Which of these steps are valid? Checking proposed lower bounds for the ¹P° energy of Ru³⁶⁺

In Ru³⁶⁺, N = 8 electrons move around a fixed nucleus of charge Z = 44. In atomic units their nonrelativistic Hamiltonian is H = Σ h_i + Σ 1/r_ij, with h = −½∇² − Z/r and the second sum over the 28 pairs. We bound E, the lowest energy with total spin S = 0, orbital angular momentum L = 1 and odd parity, in the continuum and not just in a basis set. H conserves those and the z components of S and L, so we fix them all. States and levels of H always mean those of this sector. Working is shown rounded, but the final bounds have been verified in interval arithmetic from the exact integrals. Bounds on E are rounded outwards, and other bounds may be too. Some working uses unrounded values, so its last digits may not match, and a number printed as zero may only be small.

Shells and pairs
The levels of h are −Z²/2n², which is −968 for the K shell (1s) and −242 for the L shell (2s and 2p). Call everything orthogonal to them external, or X. There h ≥ −Z²/18 = −107.6. The lowest occupation of the shells is K²L⁶, with a one-electron energy of −(7/4)Z² = −3388. Its only ¹P° term comes from the configuration 1s² 2s 2p⁵. Call it Φ. Here are the hydrogenic pair states, with the mean number of pairs that Φ has in each.
pair | number | ⟨r₁₂⟩ | ⟨1/r₁₂⟩
1s² ¹S | 1 | 0.04972 | 27.50
1s2s ¹S | 1/2 | 0.1402 | 10.20
1s2s ³S | 3/2 | 0.1423 | 8.269
1s2p ¹P° | 5/2 | 0.1161 | 11.43
1s2p ³P° | 15/2 | 0.1223 | 9.932
2s² ¹S | 0 | 0.1924 | 6.617
2s2p ¹P° | 2 | 0.1529 | 8.422
2s2p ³P° | 3 | 0.2024 | 5.844
2p² ¹S | 2/3 | 0.1553 | 9.539
2p² ³P | 6 | 0.1641 | 7.219
2p² ¹D | 10/3 | 0.1605 | 8.147
The pairs 2s² ¹S and 2p² ¹S have the same symmetry. The element between them is 0.04290 for r₁₂.

The upper bound
Summed over the pairs, the repulsion is 27.50 + (1/2)·10.20 + (3/2)·8.269 + (5/2)·11.43 + (15/2)·9.932 + 2·8.422 + 3·5.844 + (2/3)·9.539 + 6·7.219 + (10/3)·8.147 = 259.3, so the hydrogenic state has the energy −3128.7. With Z − q in place of Z in its orbitals, it has −(7/4)(Z² − q²) + 5.893(Z − q). That is least at q = 1.68, and gives E ≤ −3133.6. Hydrogenic orbitals with the separate charges 43.6 for 1s, 41.9 for 2s and 40.7 for 2p, made orthogonal in order of n, give E ≤ −3136.7.

A valid lower bound to start from
Bazley's inequality says that 1/r₁₂ ≥ Π(Π r₁₂ Π)⁻¹Π for any projector Π on pair states. For each pair we may choose Π according to where the other electrons are, since that commutes with everything that acts on the pair. Take Π to project on the KK, KL or LL pair states, whichever makes the number of K electrons 2. The resulting Hamiltonian conserves the occupation of the shells. With two K electrons, each pair within the K and L shells keeps a repulsion of 1/⟨r₁₂⟩. The exception is 2s² ¹S with 2p² ¹S, whose 2 × 2 matrix has to be inverted. That gives them 5.539 and 6.863, with −1.530 between them. All other pairs keep nothing.

Φ keeps a repulsion of 20.11 + (1/2)·7.131 + (3/2)·7.027 + (5/2)·8.613 + (15/2)·8.176 + 2·6.541 + 3·4.940 + (2/3)·6.863 + 6·6.095 + (10/3)·6.229 = 206.9, which gives an energy of −3181.1. Each other occupation that occurs in the sector has a floor under its energy.
occupation | one-electron energy ≥ | lowest term | repulsion kept | floor
K²L⁵X | −3253.6 | 1s² 2s² 2p³ ²D° | 154.1 | −3099.4
K²L⁴X² | −3119.1 | 1s² 2s² 2p² with 1s² 2p⁴ ³P | 114.4 | −3004.7
Of the remaining occupations that symmetry doesn't rule out, K²L³X³ has the lowest floor, −2903.7.
So −3181.2 ≤ E ≤ −3136.7. Here, as exercises, are some proposals for other steps that a proof might take. We set them knowing the answers, and any of them may be wrong on purpose. An operator inequality has to hold in every state, so one test function can refute it, but only an argument can confirm it.

Proposal 1
Remove the angles, with 1/r₁₂ ≥ 0.9/√(r₁² + r₂²).
Check: The mean of 1/r₁₂ over directions is 1/max(r₁, r₂), which has the sum 267 in Φ. But the inequality has to hold in every direction. With the electrons on opposite sides at the same radius r, it needs 1/2r ≥ 0.9/(√2 r). So the step is false. The coefficient can be at most 1/√2.

Proposal 2
Use the screened 2p orbitals of charge 40.7, with projector p, in place of the hydrogenic ones. For l = 1, bound the one-electron operator by h ≥ −242.28p − 170(1 − p).
Check: In the screened orbital itself ⟨h⟩ = −240.64, so no harm shows there. But h couples it to other orbitals. Its squared overlap with the true 2p is [4·40.7·44/84.7²]⁵ = 0.99243. In the true orbital the left side is −242.00, and the right side is −242.28·0.99243 − 170·0.00757 = −241.73. So the step is false. To find a valid coefficient, note that h + 170 has one negative level with l = 1, and that the next level of h is −107.56. So the mean of its inverse in the screened orbital is at most G = −0.99243/72.00 + 0.00757/62.44 = −0.01366. Since that is negative, h + 170 ≥ p/G. Any coefficient of p up to −170 + 1/G = −243.20 is therefore valid.

Proposal 3
Carry our bound over to the same term of Zr³²⁺ by scaling, which gives −3181.2·(40/44)² = −2629.1.
Check: With lengths in units of 1/Z, H/Z² is a fixed one-electron operator plus 1/Z times the repulsion. So E/Z² can only fall as Z rises, and a lower bound on it carries over to smaller charges only. A trial state for Zr³²⁺, with the charges 39.6 for 1s, 37.9 for 2s and 36.7 for 2p, made orthogonal in order of n, has the energy −2572.3. So the step is valid, and leaves a window of 56.8.

Proposal 4
Let the pair state ψ = 1s2s ³S keep more, at the price of an attraction in every other pair state: 1/r₁₂ ≥ 7.48|ψ⟩⟨ψ| − κ(1 − |ψ⟩⟨ψ|), with κ = 10.
Check: This gives up 8.269 − 7.48 = 0.789 in ψ. Test it on f = [1 + c(r₁₂ − ⟨r₁₂⟩)]ψ, which keeps the electrons further apart and has ⟨ψ|f⟩ = 1. With u = ⟨r₁₂⟩⟨1/r₁₂⟩ − 1 = 0.177, its repulsion is ⟨1/r₁₂⟩ − 2cu + c²u⟨r₁₂⟩, and its weight outside ψ is c² times the variance of r₁₂, which is 0.00299. At the worst c, 3.21, we find that ψ must give up at least 0.177²/(0.177·0.142 + 10·0.00299) = 0.567. The step passes that test, but a test is no proof. For a sufficient condition, the Schur complement shows that it is enough to give up 1/(1/Δ + κ/σ²), where Δ = ⟨1/r₁₂⟩ − 1/⟨r₁₂⟩ = 1.24 and σ² = 15.3 is the variance of 1/r₁₂. That comes to 0.686, so the step is valid.

Proposal 5
Use Onsager's inequality, Σ 1/r_ij ≥ Σ (w∗σ)(r_i) − ½∫σ(w∗σ) − Nw(0)/2 for any charge σ, with w(r) = 1/√(r² + 0.086²).
Check: This w is at most 1/r. The argument also needs the w-energy of the electrons minus σ to be nonnegative, so the Fourier transform of w must be nonnegative. This w is the integral over t > 0 of (2/√π) exp(−0.086²t²) exp(−t²r²), and each Gaussian has a positive transform. So the step is valid. Its last term costs 8·11.6/2 = 46.5, where the whole repulsion of Φ is 259.

Proposal 6
Raise the floor under external p electrons. Count the p orbitals χ with radial part r² exp(−21r) along with the K and L shells. Then every p orbital orthogonal to all of these has ⟨h⟩ ≥ −79.1.
Check: Made orthogonal to 2p, χ has the weight 0.692 in 3p, at −107.6, and 0.101 in 4p, at −60.5. The combination of those two that is orthogonal to χ has ⟨h⟩ = −(0.101·107.6 + 0.692·60.5)/0.793 = −66.5. In the other direction, an orbital orthogonal to χ has a weight of at most 1 − 0.692 in 3p, and the rest is at −60.5 or above. So ⟨h⟩ ≥ −75.0 is valid, and so is the step.